A ground-state bootstrap for a spin-½ chain with XYY, YYX, YYZ and ZYY terms

Each site n ∈ ℤ has a spin ½, with Pauli matrices Xₙ, Yₙ, Zₙ, and

H = Σₙ [XₙYₙ₊₁Yₙ₊₂ + YₙYₙ₊₁Xₙ₊₂ + YₙYₙ₊₁Zₙ₊₂ + ZₙYₙ₊₁Yₙ₊₂].

Without a trial state, bound ⟨ZₙYₙ₊₁Yₙ₊₂⟩ and the energy per site, e, in every translation-invariant ground state.

Bounds are rounded outwards (lower ones down, upper ones up). Widths and percentages come from the printed bounds.

A ground state is stationary and no local operator A can lower its energy, so ⟨[H, A]⟩ = 0 and ⟨A†[H, A]⟩ ≥ 0. Here

[H, Xₙ] = 2i(−Xₙ₋₂Yₙ₋₁Zₙ + Yₙ₋₂Yₙ₋₁Yₙ − Zₙ₋₂Yₙ₋₁Zₙ − Xₙ₋₁ZₙYₙ₊₁ − Yₙ₋₁ZₙXₙ₊₁ − Yₙ₋₁ZₙZₙ₊₁ − Zₙ₋₁ZₙYₙ₊₁ + YₙYₙ₊₁Yₙ₊₂ − ZₙYₙ₊₁Xₙ₊₂ − ZₙYₙ₊₁Zₙ₊₂),
[H, Yₙ] = 2i(−Yₙ₋₂Yₙ₋₁Xₙ + Yₙ₋₂Yₙ₋₁Zₙ − XₙYₙ₊₁Yₙ₊₂ + ZₙYₙ₊₁Yₙ₊₂),
[H, Zₙ] = 2i(Xₙ₋₂Yₙ₋₁Xₙ − Yₙ₋₂Yₙ₋₁Yₙ + Zₙ₋₂Yₙ₋₁Xₙ + Xₙ₋₁XₙYₙ₊₁ + Yₙ₋₁XₙXₙ₊₁ + Yₙ₋₁XₙZₙ₊₁ + Zₙ₋₁XₙYₙ₊₁ + XₙYₙ₊₁Xₙ₊₂ + XₙYₙ₊₁Zₙ₊₂ − YₙYₙ₊₁Yₙ₊₂).

A semidefinite program over locally translation-invariant density matrices on four spins gives only ⟨ZₙYₙ₊₁Yₙ₊₂⟩ ≤ 0.708. Each line adds one equation, or the real part of one inequality, rescaled and with its strings translated to the origin. It was picked for its gain and brevity, from up to 12 violated ones tried at that step. Its value at the previous optimum and the program's new bound follow. Any last steps that gained almost nothing are left out.
- A = X₁ + 3iX₁Y₂: ⟨13X₁Y₂Y₃ + 7Y₁Y₂X₃ + 9Y₁Y₂Z₃ + 21Z₁Y₂Y₃⟩ ≤ 0 (was 14.85), and now ⟨ZₙYₙ₊₁Yₙ₊₂⟩ ≤ 0.608.
- A = Y₁: ⟨X₁Y₂Y₃ + Y₁Y₂X₃ − Y₁Y₂Z₃ − Z₁Y₂Y₃⟩ = 0 (was −0.85), and now ⟨ZₙYₙ₊₁Yₙ₊₂⟩ ≤ 0.475.
- A = X₁X₂ + 2Z₁X₂: ⟨2X₁Y₂Y₃ + 3Y₁Y₂X₃ + Y₁Y₂Z₃ + 4Z₁Y₂Y₃⟩ ≤ 0 (was 0.99), and now ⟨ZₙYₙ₊₁Yₙ₊₂⟩ ≤ 0.373.
- A = X₁X₂ + 2Z₁X₂ − Z₁Z₂: ⟨6X₁Y₂Y₃ + 6Y₁Y₂X₃ + 2Y₁Y₂Z₃ + 10Z₁Y₂Y₃ + X₁Y₂Y₄ + Z₁Y₂Y₄ + Y₁Y₃X₄ + Y₁Y₃Z₄⟩ ≤ 0 (was 0.60), and now ⟨ZₙYₙ₊₁Yₙ₊₂⟩ ≤ 0.364.

Starting afresh from e ≤ 2.001:
- A = X₁ − Z₁: ⟨X₁Y₂Y₃ + Y₁Y₂X₃ + Y₁Y₂Z₃ + Z₁Y₂Y₃⟩ ≤ 0 (was 2.00), and now e ≤ 0.001.
The short conditions tried left ⟨ZₙYₙ₊₁Yₙ₊₂⟩ ≥ −0.708 almost or wholly unchanged.

The state may be averaged over complex conjugation and over the Pauli strings that commute with H, which settles many equations. With the remaining ones that fit the window (for single strings A within it), and the inequalities of all A on k adjacent spins, the bounds are as follows. Widths are those of e, relative to the estimate |e| ≈ 1.41373 from the trial state below.

spins | k | equations | ⟨ZₙYₙ₊₁Yₙ₊₂⟩ | e | width / |e| | time
3 | 1 | 1 | −1 to 1 | −2.829 to 0.001 | 200% | 0.07 s
4 | 2 | 5 | −0.707 to 0.326 | −2.001 to 0.001 | 142% | 0.1 s
5 | 3 | 22 | −0.549 to 0.064 | −1.633 to −0.656 | 69% | 1 s
6 | 3 | 92 | −0.522 to 0.023 | −1.633 to −0.656 | 69% | 17 s

A matrix-product state of bond dimension 32 has ⟨ZₙYₙ₊₁Yₙ₊₂⟩ = −0.3534 and proves e ≤ −1.41373. On five spins:

conditions | ⟨ZₙYₙ₊₁Yₙ₊₂⟩
equations only | −0.565 to 0.565
equations, k = 1 | −0.565 to 0.552
equations, k = 2 | −0.563 to 0.262
equations, k = 3 | −0.549 to 0.064
e ≤ −1.41373 only | −0.569 to −0.050
equations, k = 3, e ≤ −1.41373 | −0.520 to −0.187

On five spins positivity alone gives e ≥ −1.633, and commutators add nothing to these digits. Without a trial state, the best bounds are −0.522 ≤ ⟨ZₙYₙ₊₁Yₙ₊₂⟩ ≤ 0.023 and −1.633 ≤ e ≤ −0.656. They come from the first table's row for six spins. The programs' certificates are not printed.